Glauber dynamics of the three-state Potts model on the diamond lattice

Every site of the diamond lattice (each site has 4 neighbours) has a colour a, b or c. A configuration's weight has a factor 2/3 per bond with equal colours. At rate 1 each site is redrawn given the rest. Bound the generator's least nonzero decay rate Δ, for all large periodic systems whose sides are multiples of 6 cells.

All bounds and ranges are rounded outwards (lower limits down, upper ones up). The percentage width comes from the printed bounds.

Dobrushin's bound. A one-site difference between two coupled copies heals at rate 1. It spreads to a neighbour no faster than its influence, the total variation by which it changes that neighbour's law. So Δ ≥ 1 − Σ influence. Throughout, outside neighbours are treated as independent, even if shared or adjacent, which only adds cases. A site's law, as one neighbour (the partner) changes, with one row for each value of its odds, up to symmetry:
other neighbours | odds a:b:c without the partner | odds if the partner is a, b, c | influence
abc | 1:1:1 | 2:3:3, 3:2:3, 3:3:2 | 1/8
aab | 4:6:9 | 8:18:27, 4:4:9, 2:3:3 | 21/136
aaa | 8:27:27 | 16:81:81, 8:18:27, 8:27:18 | 9/53
Here 1 − (4·9/53) gives Δ ≥ 17/53.

Pairs. Minus the generator is a sum H of projectors hₓ = 1 − (conditional average over site x), which commute unless adjacent, so H² ≥ H + Σ{h,h′} over bonds. Also {h,h′} ≥ −c(h + h′), with c the two sites' maximal correlation given the rest. The largest distinct values:
their odds without each other | joint weights | c²
8:27:27, 8:27:27 | [[128,648,648], [648,1458,2187], [648,2187,1458]] | 81/2809
So the largest c equals the largest influence, and this gains nothing on Dobrushin.

The coefficient of h may depend on the other sites, which h leaves alone. An exact check shows {h,h′} + ah + a′h′ ≥ 0 with these a, listed by the site's odds without its partner, for partner a, b, c:
8:27:27 → 0.15, 0.18, 0.18; 27:8:27 → 0.18, 0.15, 0.18; 9:4:6 → 0.17, 0.14, 0.15; 9:6:4 → 0.17, 0.15, 0.14; 27:27:8 → 0.18, 0.18, 0.15; 4:6:9 → 0.14, 0.15, 0.17; 4:9:6 → 0.14, 0.17, 0.15; 6:4:9 → 0.15, 0.14, 0.17; 6:9:4 → 0.15, 0.17, 0.14; 1:1:1 → 0.13, 0.13, 0.13
Over its bonds, a site's a add up, for example, to 0.18 + 3·0.14 = 0.6 amid aaab; 2·0.15 + 2·0.15 = 0.6 amid aabb; 0.17 + 0.17 + 2·0.13 = 0.6 amid aabc; 2·0.15 + 2·0.15 = 0.6 amid aacc; 0.17 + 0.17 + 2·0.13 = 0.6 amid abbc; 0.17 + 0.17 + 2·0.13 = 0.6 amid abcc; 2·0.15 + 2·0.15 = 0.6 amid bbcc. The largest possible sum is 0.6, so Δ ≥ 0.4.

Clusters. A semidefinite program shares the products in H² among the bonds and the connected sets of k sites, so that each set's Σb{h,h′} + Σah is ≥ 0 for every boundary. Then Δ ≥ 1 − Σa, summed over the sets that contain a site.
k | shapes | boundary cases | Δ ≥ (each a constant) | Δ ≥ (each a depends on the neighbours) | unknowns in the latter | seconds
2 | 1 | 55 | 0.320 | 0.419 | 30 | 0.07
3 | 1 | 385 | 0.361 | 0.440 | 98 | 6
Without the positive products of non-neighbours, k = 3 gives 0.435.

Upper bound. Δ ≤ ⟨H²⟩/⟨H⟩ for any test function. Take Σεₓuₓ, with u = 1, 0, 0 on a, b, c and ε alternating in sign. With dₓ = hₓuₓ, the ratio is 1 + 2Σ_bonds Re(ε*ε′)⟨dd′⟩/Σ_sites |ε|²⟨d²⟩. Each average lies between its extremes over all boundary conditions of a surrounding patch:
patch | ⟨d²⟩ | ⟨dd′⟩ | Δ ≤
8 sites (0.1 s) | 0.185 to 0.234 | 0.0205 to 0.0311 | 0.650
Per cell, the last is 1 + (−8·0.0205)/(2·0.234). So 0.440 ≤ Δ ≤ 0.650, a width of 32% of the upper bound.